The three lowest ³D° levels of He, with the nucleus screened at κ = 0.002

Two electrons move in continuous space around a fixed nucleus of charge 2. In atomic units,
H = p₁²/2 + p₂²/2 − 2exp(−0.002r₁)/r₁ − 2exp(−0.002r₂)/r₂ + 1/r₁₂.
The ³D° sector has L = 2, odd parity and antisymmetry in the positions of 1 and 2. It has no s orbitals, so its continuum starts at E∞, the screened 2p energy of He⁺. Enclose its lowest levels E₁ ≤ E₂ ≤ E₃, relative to the binding energies Bₖ = E∞ − Eₖ, taking the bound on E₄ from a homotopy.

Bounds and the final ranges are rounded outwards (lower ends down, upper ends up), but Ritz values along the path to the nearest. Gaps, shortfalls and margins come from the printed numbers, unless stated otherwise.

The start. Dropping 1/r₁₂ leaves H(0), two electrons in −2exp(−0.002r)/r. Counting nodes in interval arithmetic gives −0.4960099802 ≤ E∞ ≤ −0.4960099800. Every other orbital with l ≥ 1 lies above −0.22, and twice that exceeds E∞, so below E∞ one electron stays in 2p. Screening raises a level by between 0 and 0.004:
orbital | Coulomb | screened ≥ | Coulomb + 0.004
3d | −0.22222 | −0.21825 | −0.21822
4d | −0.12500 | −0.12105 | −0.12100
5d | −0.08000 | −0.07607 | −0.07600
6d | −0.05556 | −0.05166 | −0.05156
7d | −0.04082 | −0.03696 | −0.03682
8d | −0.03125 | −0.02743 | −0.02725
9d | −0.02469 | −0.02092 | −0.02069
10d | −0.02000 | −0.01628 | −0.01600
11d | −0.01653 | −0.01287 | −0.01253
12d | −0.01389 | −0.01029 | −0.00989
13d | −0.01183 | −0.00830 | −0.00783
Adding E∞, the lowest ³D° levels of H(0) are at least −0.71426 (2p3d), −0.61706 (2p4d), −0.57208 (2p5d), −0.54767 (2p6d), −0.53297 (2p7d), −0.52344 (2p8d), −0.51693 (2p9d), −0.51229 (2p10d), −0.50888 (2p11d), −0.50630 (2p12d) and −0.50431 (2p13d).

The homotopy. H(t) = H(0) + t/r₁₂ increases with t, so a lower bound on a level holds for all later t. Each step picks a t at which level j is still under the known bound ρ on level j + 1, and bounds level j by Temple's inequality, Eⱼ ≥ ⟨H⟩ − σ²/(ρ − ⟨H⟩), for a function of 183 terms with variance σ². It starts from H(0)'s level 11, and rounds each bound down:
t | known | ⟨H(t)⟩ | σ² | new
0.15 | E₁₁ ≥ −0.50431 | −0.504349 | 1.28e-9 | E₁₀ ≥ −0.50439
0.295 | E₁₀ ≥ −0.50439 | −0.504475 | 3.49e-9 | E₉ ≥ −0.50452
0.44 | E₉ ≥ −0.50452 | −0.504633 | 5.34e-9 | E₈ ≥ −0.50469
0.59 | E₈ ≥ −0.50469 | −0.504746 | 6.20e-9 | E₇ ≥ −0.50486
0.735 | E₇ ≥ −0.50486 | −0.504993 | 6.14e-9 | E₆ ≥ −0.50504
0.89 | E₆ ≥ −0.50504 | −0.505099 | 5.57e-9 | E₅ ≥ −0.5052
1 | E₅ ≥ −0.5052 | −0.506490 | 6.53e-9 | E₄ ≥ −0.5065
So the index falls from 11 to 4, and that level's Ritz value at t = 1 is −0.50649.

The lowest Ritz values along the path, in the homotopy's space of 183 terms:
t | E₁ | E₂ | E₃ | E₄ | E₅
0 | −0.71425 | −0.61705 | −0.57208 | −0.54767 | −0.53296
0.25 | −0.66482 | −0.58893 | −0.55394 | −0.53501 | −0.52364
0.5 | −0.62111 | −0.56405 | −0.53796 | −0.52389 | −0.51546
0.75 | −0.58324 | −0.54261 | −0.52422 | −0.51436 | −0.50847
1 | −0.55138 | −0.52477 | −0.51284 | −0.50649 | −0.50273

Temple and Lehmann. Take the bound on E₄ as ρ = −0.5065. No level lies between E₃ and ρ, so (H − E₃)(H + 0.5065) ≥ 0. Any ψ with ⟨H⟩ < −0.5065 and variance σ² then gives E₃ ≥ ⟨H⟩ − σ²/(−0.5065 − ⟨H⟩). Temple's bound uses the third Rayleigh–Ritz function, and Lehmann's the function that maximizes the right-hand side, among
ψ = [Aw₂P(Ω) + Aw₁P(Ω − 2)] exp(−r₁ − 0.15r₂) + Aw₂P(Ω − 2) exp(−1.5r₁ − 1.5r₂) − (1 ↔ 2),
where wⱼ = xⱼ + iyⱼ, A = w₁z₂ − z₁w₂, and each P(n) is any polynomial of degree n in r₁, r₂, r₁₂ (absent for n < 0). The table gives the Ritz upper bound, that function's variance, the two lower bounds, and the gap from Lehmann to Ritz.
Ω | terms | Ritz | σ² | Temple | Lehmann | gap/B₃ | seconds
1 | 4 | −0.189 | 0.0238 | – | – | – | 0.1
2 | 12 | −0.5101 | 4.10e-5 | −0.522 | −0.5142 | 0.24 | 0.4
3 | 28 | −0.5117 | 9.26e-5 | −0.530 | −0.5132 | 0.089 | 0.7
4 | 55 | −0.51251 | 1.09e-4 | −0.531 | −0.51291 | 0.024 | 1
5 | 96 | −0.51276 | 5.908e-5 | −0.5222 | −0.51289 | 0.0077 | 3
6 | 154 | −0.512828 | 1.98e-5 | −0.5160 | −0.512864 | 0.0021 | 5
Up to Ω = 1 the Ritz value exceeds −0.5065, so no lower bound is given. Interval arithmetic certifies −0.512864 ≤ E₃ ≤ −0.512828, and the upper bound gives the scale B₃ ≈ 0.01682.

A certificate of 10 terms:
ψ = (r₂ + 0.116r₁₂ − 0.114r₂² + 0.00686r₁r₂ − 0.0106r₂r₁₂ − 0.00685r₁r₁₂ + 0.00278r₂³ − 0.000319r₁r₂² + 0.000216r₂²r₁₂ + 0.000318r₁r₂r₁₂) Aw₂ exp(−r₁ − 0.15r₂) − (1 ↔ 2)
has ⟨H⟩ ≈ −0.508756 and σ² ≈ 9.84e-6. Subtracting 9.84e-6/0.002256 gives E₃ ≥ −0.51312, which is 0.017 B₃ short of the upper bound. Refitting without each term in turn, with unrounded coefficients, multiplies the shortfall by 5.1, 1.2, 8.6, 1.0, 1.3, 1.0, 14, 1.0, 1.3, 1.0.

Uncertified moments of three trial functions for E₃, where a cusp is the mean logarithmic slope of ψ/A at contact:
function | Ritz, Ω = 2 | Lehmann, Ω = 2 | Ritz, Ω = 6
⟨r₁⟩ = ⟨r₂⟩ | 25.31 | 24.86 | 17.95
⟨r₁₂⟩ | 48.18 | 47.29 | 33.53
⟨1/r₁₂⟩ | 0.02417 | 0.02274 | 0.04057
cusp in r₁ (Kato's value: −1) | −1.000 | −1.000 | −1.001

Level 2. The lower bound on E₃, rounded down, now serves as ρ = −0.5129, with
ψ = [Aw₂P(Ω) + Aw₁P(Ω − 2)] exp(−r₁ − 0.42r₂) + Aw₂P(Ω − 2) exp(−1.5r₁ − 1.5r₂) − (1 ↔ 2).
Ω | terms | Ritz | σ² | Temple | Lehmann | gap/B₂ | seconds
1 | 4 | −0.498 | 0.00366 | – | – | – | 0.06
2 | 12 | −0.5197 | 7.06e-4 | −0.63 | −0.552 | 1.1 | 0.3
3 | 28 | −0.5237 | 2.43e-4 | −0.547 | −0.5266 | 0.10 | 0.6
4 | 55 | −0.52459 | 6.21e-5 | −0.5300 | −0.52492 | 0.011 | 1
5 | 96 | −0.524744 | 1.25e-5 | −0.5258 | −0.524782 | 0.0013 | 2
6 | 154 | −0.5247649 | 1.80e-6 | −0.52492 | −0.5247688 | 1.4e-4 | 4
Up to Ω = 1 the Ritz value exceeds −0.5129, so no lower bound is given. So −0.5247688 ≤ E₂ ≤ −0.5247649, and the upper bound gives the scale B₂ ≈ 0.02875.

A certificate of 9 terms:
ψ = (1 − 0.22r₂ + 0.11r₁₂ + 0.044r₂² − 0.0065r₁r₂ − 0.011r₂r₁₂ + 0.0055r₁r₁₂ − 0.0028r₂³ + 0.00008r₁r₂²) Aw₂ exp(−r₁ − 0.42r₂) − (1 ↔ 2)
has ⟨H⟩ ≈ −0.52319 and σ² ≈ 7.64e-5. Subtracting 7.64e-5/0.01029 gives E₂ ≥ −0.5307, which is 0.21 B₂ short of the upper bound. Refitted without each term in turn, the shortfall grows by factors of 3.6, 2.1, 3.2, 3.3, 1.3, 3.1, 1.3, 5.2, 1.0.

Where the slack in E₂ is. By quadrature, each range of the larger distance holds these shares of the Ritz function's probability and variance:
max(r₁, r₂) | probability at Ω = 5 | σ² at Ω = 2 | σ² at Ω = 5
below 1 | < 0.1% | 6.5% | 36.6%
1 to 4 | 1.4% | 59.1% | 33.8%
4 to 20 | 45.2% | 27.8% | 21.8%
20 to 50 | 53.4% | 6.6% | 7.8%
above 50 | < 0.1% | < 0.1% | < 0.1%

Level 1. The lower bound on E₂, rounded down, now serves as ρ = −0.5248, with
ψ = [Aw₂P(Ω) + Aw₁P(Ω − 2)] exp(−r₁ − 0.56r₂) + Aw₂P(Ω − 2) exp(−1.5r₁ − 1.5r₂) − (1 ↔ 2).
Ω | terms | Ritz | σ² | Temple | Lehmann | gap/B₁ | seconds
0 | 1 | −0.53039 | 0.00454 | −1.35 | −1.35 | 15 | 0.04
1 | 4 | −0.54792 | 5.92e-4 | −0.574 | −0.566 | 0.33 | 0.05
2 | 12 | −0.55090 | 1.46e-4 | −0.5565 | −0.55189 | 0.018 | 0.2
3 | 28 | −0.551324 | 2.66e-5 | −0.5524 | −0.551424 | 0.0018 | 0.6
4 | 55 | −0.5513725 | 3.39e-6 | −0.55151 | −0.5513808 | 1.5e-4 | 1
5 | 96 | −0.55137676 | 3.03e-7 | −0.551389 | −0.55137736 | 1.1e-5 | 2
6 | 154 | −0.551377051 | 2.33e-8 | −0.55137793 | −0.551377093 | 7.6e-7 | 5
At Ω = 2, by the unrounded values, Lehmann gives up about 5.2e-4 in ⟨H⟩ to cut σ² from 1.46e-4 to 3.84e-5. So −0.551377093 ≤ E₁ ≤ −0.551377051, and the upper bound gives the scale B₁ ≈ 0.05537.

A certificate of 8 terms:
ψ = (1 + 0.12r₂ + 0.15r₁₂ − 0.03r₁r₂ − 0.0056r₂r₁₂ + 0.03r₁r₁₂ + 0.0038r₂³) Aw₂ exp(−r₁ − 0.56r₂) + (−0.027r₁) Aw₁ exp(−r₁ − 0.56r₂) − (1 ↔ 2)
has ⟨H⟩ ≈ −0.551122 and σ² ≈ 1.44e-5. Subtracting 1.44e-5/0.026322 gives E₁ ≥ −0.55167, which is 0.0053 B₁ short of the upper bound. Refitted without each term in turn, the shortfall grows by factors of 21, 3.6, 7.1, 7.8, 1.4, 8.3, 26, 1.6.

What mattered for E₁. With the space at Ω = 5 restricted in one way at a time, the unrounded bounds lie this far from the unrounded Ritz value at Ω = 6, in units of B₁:
restriction | terms | Ritz above | Lehmann below
full space | 96 | 5.2e-6 | 5.5e-6
without exp(−1.5r₁ − 1.5r₂) | 76 | 1.6e-5 | 3.6e-5
no r₁₂ in P | 41 | 0.018 | 0.097
even powers of r₁₂ in P | 60 | 4.2e-4 | 0.021
P linear in r₁₂ | 68 | 2.4e-5 | 8.7e-4
P quadratic in r₁₂ | 84 | 5.3e-6 | 1.8e-5
only the factor Aw₂ | 76 | 7.9e-6 | 2.2e-5

What the starting level buys:
start at t = 0 | steps in t | E₄ ≥ | margin over E₃'s upper bound, in B₃
E₄ ≥ −0.54767 | none | −0.54767 | too low
E₅ ≥ −0.53297 | 0.29 | −0.53325 | too low
E₆ ≥ −0.52344 | 0.25, 0.5 | −0.52401 | too low
E₇ ≥ −0.51693 | 0.22, 0.44, 0.66 | −0.51769 | too low
E₈ ≥ −0.51229 | 0.2, 0.395, 0.59, 0.79 | −0.51311 | too low
E₉ ≥ −0.50888 | 0.18, 0.355, 0.53, 0.71, 0.89 | −0.50981 | 0.18
E₁₀ ≥ −0.5063 | 0.165, 0.325, 0.485, 0.645, 0.81, 0.975 | −0.50727 | 0.33
E₁₁ ≥ −0.50431 | 0.15, 0.295, 0.44, 0.59, 0.735, 0.89, 1 | −0.5065 | 0.38

What follows. One unit of energy is about 27.211 eV, and the approximate values come from the lower ends. The last 2 columns show how far each lower bound falls short of the best upper one, divided by that level's scale.
k | Bₖ | ≈ Bₖ in eV | H(0) | Lehmann
1 | 0.055367070 to 0.055367113 | 1.51 | 2.9 | 7.6e-7
2 | 0.0287549 to 0.0287589 | 0.782 | 3.2 | 1.4e-4
3 | 0.016818 to 0.016855 | 0.458 | 3.5 | 0.0021
The fourth ³D° level is bound by at most 0.011.